A sum of squares for a multi-spin Ising model in a transverse field on a graph of six sites and ten bonds

Each site has a spin ½ with Pauli matrices X, Y, Z, and a string is a product of these. Enclose the lowest eigenvalue E₀ of
  H = 3Z₁Z₂Z₃Z₅ + 4Z₁Z₂Z₃Z₆ + 3Z₁Z₂Z₄ + 3Z₁Z₃Z₄ + 3Z₂Z₃Z₄Z₅ + 3Z₂Z₄Z₆ + 3Z₂Z₃Z₅Z₆ + 3Z₃Z₄Z₆ − X₁ − X₂ − X₃ − X₄ − 2X₅ − X₆

Bounds are rounded outwards (lower ones down, upper ones up). Unless stated otherwise, percentages come from the rounded numbers as printed.

Giving each term its own lowest eigenvalue, E₀ ≥ −32. The aim is to write the energy as a constant plus squares A†A, whose means cannot be negative. H is unchanged by the site permutations (1 6) and (2 3). Average the ground state over the group that these generate, and write ≃ between operators that then have equal means. Then H ≃ 6Z₁Z₂Z₃Z₅ + 4Z₁Z₂Z₃Z₆ + 12Z₁Z₂Z₄ + 3Z₂Z₃Z₄Z₅ − 2X₁ − 2X₂ − X₄ − 2X₅. In A†A, two strings with real coefficients leave a cross term only if they commute, and a relative factor i reverses that. Take
  A₁ = 6Z₂Z₄Z₆ + X₅ − 2iZ₂Y₄Z₆ + 6Z₃Z₅Z₆
    A₁†A₁ = 77 + 12Z₂Z₄X₅Z₆ − 24X₄ + 72Z₂Z₃Z₄Z₅ ≃ 77 + 12Z₁Z₂Z₄X₅ − 24X₄ + 72Z₂Z₃Z₄Z₅
  A₂ = 18 + 10Z₁Z₂Z₃Z₅ + 6Z₁Z₂Z₃Z₆ + 4Z₁Z₂Z₄ + 9Z₃Z₄Z₆ − 4X₂ − 4X₅ − 3X₆ − 2iY₁Z₂Z₃Z₅ + 2iZ₂Z₃Z₅Y₆
    A₂†A₂ = 606 + 360Z₁Z₂Z₃Z₅ + 288Z₁Z₂Z₃Z₆ + 252Z₁Z₂Z₄ + 372Z₃Z₄Z₆ − 144X₂ − 144X₅ − 108X₆ + 120Z₅Z₆ + 80Z₃Z₄Z₅ + 180Z₁Z₂Z₄Z₅Z₆ − 60Z₁Z₂Z₃Z₅X₆ − 40X₁ − 48Z₁Z₂Z₃X₅Z₆ − 24X₁Z₅Z₆ + 24Z₁Z₅X₆ − 32Z₁Z₂Z₄X₅ − 24Z₁Z₂Z₄X₆ − 16X₁Z₃Z₄Z₅ − 72X₂Z₃Z₄Z₆ − 72Z₃Z₄X₅Z₆ + 36Z₂Z₄Z₅X₆ + 32X₂X₅ + 24X₂X₆ + 16Y₁Y₂Z₃Z₅ − 16Y₂Z₃Z₅Y₆ + 24X₅X₆ + 16Y₁Z₂Z₃Y₅ − 16Z₂Z₃Y₅Y₆ + 12Z₂Z₃Z₅Z₆ − 8Y₁Y₆ ≃ 606 + 372Z₁Z₂Z₃Z₅ + 288Z₁Z₂Z₃Z₆ + 624Z₁Z₂Z₄ − 144X₂ − 144X₅ − 148X₁ + 120Z₁Z₅ + 80Z₂Z₄Z₅ + 180Z₁Z₂Z₄Z₅Z₆ − 60Z₁Z₂Z₃Z₅X₆ − 48Z₁Z₂Z₃X₅Z₆ − 104Z₁Z₂Z₄X₅ − 24Z₁Z₂Z₄X₆ + 20X₁Z₂Z₄Z₅ − 72Z₁Z₂X₃Z₄ + 32X₂X₅ + 24X₁X₂ + 24X₁X₅ − 8Y₁Y₆
  A₃ = 3Y₃ − 4Z₂Y₃Z₄Z₅ + 2Z₂Z₃Z₄Y₅
    A₃² = 29 − 24Z₂Z₄Z₅ − 16X₃X₅ ≃ 29 − 24Z₂Z₄Z₅ − 16X₂X₅
  A₄ = 5Z₁Z₂Z₃Z₅ − 6Z₁Z₂Z₃Z₆ − 9Z₃Z₄Z₆ − 2X₂ − 2X₅ + 3X₆ − iY₁Z₃Z₄
    A₄†A₄ = 160 − 60Z₅Z₆ − 90Z₁Z₂Z₄Z₅Z₆ + 30Z₁Z₂Z₃Z₅X₆ − 10X₁Z₂Z₄Z₅ + 108Z₁Z₂Z₄ + 24Z₁Z₂Z₃X₅Z₆ + 12X₁Z₂Z₄Z₆ + 36X₂Z₃Z₄Z₆ + 36Z₃Z₄X₅Z₆ + 8X₂X₅ − 12X₂X₆ − 12X₅X₆ ≃ 160 − 60Z₁Z₅ − 90Z₁Z₂Z₄Z₅Z₆ + 30Z₁Z₂Z₃Z₅X₆ − 10X₁Z₂Z₄Z₅ + 108Z₁Z₂Z₄ + 24Z₁Z₂Z₃X₅Z₆ + 12Z₁Z₂Z₄X₆ + 36Z₁Z₂X₃Z₄ + 36Z₁Z₂Z₄X₅ + 8X₂X₅ − 12X₁X₂ − 12X₁X₅
Let W = 3A₁†A₁ + A₂†A₂ + 3A₃² + 2A₄†A₄, and compare it with the energy term by term:
operator | coefficient in W | in 72H
Z₁Z₂Z₃Z₅ | 372 | 432
Z₁Z₂Z₃Z₆ | 288 | 288
Z₁Z₂Z₄ | 624 + 2·108 = 840 | 864
Z₂Z₃Z₄Z₅ | 3·72 = 216 | 216
X₁ | −148 | −144
X₂ | −144 | −144
X₄ | 3·(−24) = −72 | −72
X₅ | −144 | −144
Z₁Z₂Z₄X₅ | 3·12 − 104 + 2·36 = 4 | 0
Z₁Z₅ | 120 + 2·(−60) = 0 | 0
Z₂Z₄Z₅ | 80 + 3·(−24) = 8 | 0
Z₁Z₂Z₄Z₅Z₆ | 180 + 2·(−90) = 0 | 0
Z₁Z₂Z₃Z₅X₆ | −60 + 2·30 = 0 | 0
Z₁Z₂Z₃X₅Z₆ | −48 + 2·24 = 0 | 0
Z₁Z₂Z₄X₆ | −24 + 2·12 = 0 | 0
X₁Z₂Z₄Z₅ | 20 + 2·(−10) = 0 | 0
Z₁Z₂X₃Z₄ | −72 + 2·36 = 0 | 0
X₂X₅ | 32 + 3·(−16) + 2·8 = 0 | 0
X₁X₂ | 24 + 2·(−12) = 0 | 0
X₁X₅ | 24 + 2·(−12) = 0 | 0
Y₁Y₆ | −8 | 0
1 | 3·77 + 606 + 3·29 + 2·160 = 1244 | 0
So 72H ≃ W − 1244 + 60Z₁Z₂Z₃Z₅ + 24Z₁Z₂Z₄ + 4X₁ − 4Z₁Z₂Z₄X₅ − 8Z₂Z₄Z₅ + 8Y₁Y₆. As ⟨W⟩ ≥ 0 and no string's mean exceeds 1 in size, E₀ ≥ (−1244 − 60 − 24 − 4 − 4 − 8 − 8)/72 = −169/9 ≥ −18.7778.

For an upper bound, take these blocks side by side (unnormalized, with Z = 1 on ↑):
  |↑↑↓⟩ + |↓↑↑⟩ + 7|↓↑↓⟩ + |↓↓↓⟩ on sites 1, 5 and 6, with ⟨X₁⟩ = ⟨X₅⟩ = ⟨X₆⟩ = 7/26, ⟨Z₁⟩ = ⟨Z₆⟩ = −25/26, ⟨Z₅⟩ = 25/26, ⟨Z₁Z₅⟩ = ⟨Z₅Z₆⟩ = −12/13, ⟨Z₁Z₆⟩ = 12/13
  |↓↓↓⟩ on sites 2, 3 and 4, with ⟨X₂⟩ = ⟨X₃⟩ = ⟨X₄⟩ = 0, ⟨Z₂Z₃⟩ = ⟨Z₂Z₄⟩ = ⟨Z₃Z₄⟩ = 1, ⟨Z₂Z₃Z₄⟩ = −1
A term's mean is the product of its parts' means in the blocks. This gives ⟨H⟩ = 3·(−12/13) + 4·(12/13) + 3·(−25/26) + 3·(−25/26) + 3·(−1)·(25/26) + 3·(−25/26) + 3·(−12/13) + 3·(−25/26) − 7/26 − 2·(7/26) − 7/26 = −451/26 ≤ −17.3461.

Hence −18.7778 ≤ E₀ ≤ −17.3461, a gap of 8.3% of the trial energy's depth below the spectrum's mean (at 0). Numerically (uncertified) E₀ ≈ −17.5807, so the lower bound has 84% of the slack. Of the unrounded lower bound's slack in the ground state, in shares rounded to add up, the squares in turn hold 12%, 20%, 14%, 28%, and the leftover terms 26%.